A particle in a heptomino

A · · B C
D E F G ·

A to G are unit squares. Bound the lowest eigenvalue λ of the continuum −∇² in the lettered region, with ψ = 0 on its walls. Then bound the probabilities of some well-occupied squares.

Bounds, including those on probabilities, are rounded outwards (lower ones down, upper ones up). Gaps and the probabilities' ranges come from the printed bounds.

Enlarging the region lowers λ, so the enclosing 5×2 box gives λ ≥ π²(1/25 + 1/4) ≥ 2.862. Rounding it into a disc of the same area 7 also lowers it (Faber–Krahn), so λ ≥ 2.4048²π/7 ≥ 2.595. Along a wall-to-wall chord of length ℓ, the kinetic energy is at least π²/ℓ² per unit probability. Summed over the axis-parallel chords through a point, 1/ℓ² is 1/16 + 1/4 = 5/16 in D and G; 1/4 + 1/4 = 1/2 in B; 1/16 + 1 = 17/16 in E and F; 1/4 + 1 = 5/4 in A and C. So λ ≥ 5π²/16 ≥ 3.084.

The inscribed 4×1 rectangle DEFG gives λ ≤ 17π²/16 ≤ 10.49. A better trial state mixes the normalized ground states of four rectangles, each extended by zero: u₁ on DEFG (4×1, level 10.49), u₂ on AD (1×2, level 12.34), u₃ on BC (2×1, level 12.34) and u₄ on BG (1×2, level 12.34). Where they overlap, (∫uᵢuⱼ, ∫∇uᵢ·∇uⱼ) is (0.144, 0.445) for u₁u₂ and u₁u₄; (0.360, 1.78) for u₃u₄. These are rounded to the safe side, and ψ = 10u₁ + 3u₂ + 4u₃ + 6u₄ has ∫ψ² ≥ 204.2 and ∫|∇ψ|² ≤ 1967.28, so λ ≤ 9.635.

Hersch's method gives each shared edge its own number p, and adds p∫ψ² over that edge to the energy on one side and −p∫ψ² on the other, which changes nothing in total. Each square then separates into intervals with these Robin coefficients at their ends (∞ at walls), and λ is at least the lowest square's level. The table gives each interval's two coefficients and its ground state, with rounded constants and coordinates measured within the square, and adds up the exact levels, each rounded down.

square | x ends: ground state | y ends: ground state | level ≥
A | (∞, ∞): sin(πx) | (−1.7, ∞): sinh(1.55(1−y)) | 9.86 − 2.42 = 7.44
B | (∞, 1.7): sin(2.22x) | (0, ∞): cos(πy/2) | 4.94 + 2.46 = 7.40
C | (−1.7, ∞): sinh(1.55(1−x)) | (∞, ∞): sin(πy) | −2.42 + 9.86 = 7.44
D | (∞, 0): sin(πx/2) | (∞, 1.7): sin(2.22y) | 2.46 + 4.94 = 7.40
E | (0, −1.4): cosh(1.54x) | (∞, ∞): sin(πy) | −2.36 + 9.86 = 7.50
F | (1.4, −1.6): cosh(1.61x + 1.3) | (∞, ∞): sin(πy) | −2.59 + 9.86 = 7.27
G | (1.6, ∞): sin(2.20(1−x)) | (∞, 0): sin(πy/2) | 4.83 + 2.46 = 7.29

Hence λ ≥ 7.27, set by F. Subdividing tightens this. Each row below uses the optimal p on its grid for the lower bound, and Rayleigh–Ritz with piecewise biquadratic functions for the upper one. Graded parts grow as 1:3:5:… from both ends.

parts per side | numbers p | functions | lower | upper | gap/upper | time
1 | 6 | 13 | 7.35 | 8.85 | 17% | 6 ms
2 equal | 40 | 81 | 7.88 | 8.70 | 9.4% | 10 ms
4 equal | 192 | 385 | 8.24 | 8.62 | 4.4% | 30 ms
8 equal | 832 | 1665 | 8.43 | 8.60 | 2.0% | 80 ms
8 graded | 832 | 1665 | 8.496 | 8.581 | 0.99% | 80 ms
16 graded | 3456 | 6913 | 8.554 | 8.578 | 0.28% | 0.4 s

The certificate's 7.27 closes 76% of the gap between the chords' 3.084 and the upper bound 8.578.

Add a potential ±v where the ground state has probability P. As a trial state it gives λ(±v) ≤ λ ± vP, so with λ ≤ 8.578, Hersch's lower bounds on λ(+v) and λ(−v) confine P.

place | v | λ(+v) ≥ | λ(−v) ≥ | proved range of P | best trial state
G | 1 | 8.901 | 8.103 | 32.3% to 47.5% | 40.0%
B | 1 | 8.857 | 8.127 | 27.9% to 45.1% | 36.6%
F | 2 | 8.729 | 8.156 | 7.5% to 21.1% | 13.1%
C | 2 | 8.653 | 8.340 | 3.7% to 11.9% | 7.3%